First stop band for sound in a laminate of three layers

Longitudinal waves cross an infinite laminate of period 1, obeying −(p u′)′ = λ w u with λ = (2πν)². Its layers have thicknesses d = 0.3, 0.1 and 0.6, moduli p = 5, 10 and 50, and densities w = 5, 1.5 and 1.5. Bound the frequencies ν₁ and ν₂ at the edges of the first gap.

Bounds are rounded outwards (lower ones down, upper ones up). Percentages come from the printed numbers, and those after “at least” are rounded down.

The edges are the two lowest antiperiodic eigenvalues λⱼ = 1/xⱼ, and by Hadamard's theorem the period's transfer matrix has (2 + tr T)/4 = Π(1 − λxⱼ). A layer with r = d/p, m = wd and φ² = λrm multiplies (u, pu′) by [[cos φ, r sin φ/φ], [−λm sin φ/φ, cos φ]]. The running product T is a power series with exact rational coefficients, shown here cut short and rounded:

through layer | r | m | T₁₁ | T₁₂ | T₂₁ | T₂₂
1 | 0.06 | 1.5 | 1 − 0.045λ + 0.0003375λ² | 0.06 − 0.0009λ | −1.5λ + 0.0225λ² | 1 − 0.045λ + 0.0003375λ²
2 | 0.01 | 0.15 | 1 − 0.06075λ + 0.00060009λ² | 0.07 − 0.0013975λ | −1.65λ + 0.0304125λ² | 1 − 0.05475λ + 0.00050859λ²
3 | 0.012 | 0.9 | 1 − 0.08595λ + 0.0013336λ² | 0.082 − 0.0024541λ | −2.55λ + 0.0956175λ² | 1 − 0.12315λ + 0.0021803λ²

The full, unrounded product has
(2 + tr T)/4 ≈ 1 − 0.052275 λ + 0.0008784619 λ² − 5.811671×10⁻⁶ λ³ + 2.046857×10⁻⁸ λ⁴ − 4.473299×10⁻¹¹ λ⁵ + …

The xⱼ are the Green's operator's eigenvalues, all positive, and Newton's identities give its traces sₙ = Σ xⱼⁿ:
s₁ = Σr Σm/4 = 0.082×2.55/4 = 0.052275
s₂ ≈ 0.052275 s₁ − 0.0008784619 × 2 ≈ 0.0009757518
s₃ ≈ 0.052275 s₂ − 0.0008784619 s₁ + 5.811671×10⁻⁶ × 3 ≈ 2.252084×10⁻⁵
s₄ ≈ 0.052275 s₃ − 0.0008784619 s₂ + 5.811671×10⁻⁶ s₁ − 2.046857×10⁻⁸ × 4 ≈ 5.420470×10⁻⁷
s₅ ≈ 0.052275 s₄ − 0.0008784619 s₃ + 5.811671×10⁻⁶ s₂ − 2.046857×10⁻⁸ s₁ + 4.473299×10⁻¹¹ × 5 ≈ 1.337623×10⁻⁸

Since x₁ ≤ s₁, ν₁ ≥ 0.696 (Lyapunov, Krein). The ratio sₙ/sₙ₋₁ bounds x₁ from below, being a weighted mean of the xⱼ. Likewise the roots of (s₃ − xs₂)(s₅ − xs₄) = (s₄ − xs₃)² are Ritz values, and bound x₁ and x₂ from below. From these s₂ to s₅, x² − 0.0388912x + 0.000342111 ≈ 0, so x₁ ≥ 0.025447 and x₂ ≥ 0.0134. Each leaves less of s₅ for the other: x₁⁵ + x₂⁵ ≤ s₅, with x₂ ≤ x₁, gives x₁ ≤ 0.026450 and x₂ ≤ 0.0194. The exact traces confirm all four. Without rounding, in terms of ν = 1/(2π√x), and ending at other traces, against a true gap of about 0.23893 (uncertified, from the roots of 2 + tr T):

last trace | ν₁ | ν₂ | share of the gap proved
1 | ≥ 0.696 | ≥ 0.984 | none
2 | [0.900, 1.165] | ≥ 1.07 | none
3 | [0.947, 1.048] | ≥ 1.08 | 13.4%
4 | [0.966, 1.022] | [1.09, 2.53] | 28.5%
5 | [0.978, 0.998] | [1.14, 1.38] | 59.4%
6 | [0.9850, 0.9875] | [1.203, 1.244] | 90.2%
7 | [0.98592, 0.98615] | [1.2215, 1.2274] | 98.5%
8 | [0.986006, 0.986027] | [1.22446, 1.22528] | 99.8%
9 | [0.9860138, 0.9860158] | [1.22488, 1.22500] | 99.97%

Nine traces take 12 ms and forbid 0.9860158 < ν < 1.22488, a band 22% as wide as its central frequency. By their upper bounds, the two edges supply at least 49% and 32% of s₁, and 78% and 21% of s₃. The travel time is Σ√(rm) ≈ 0.300 + 0.0387 + 0.104, so Bragg's condition gives ν ≈ 1.13, inside the gap.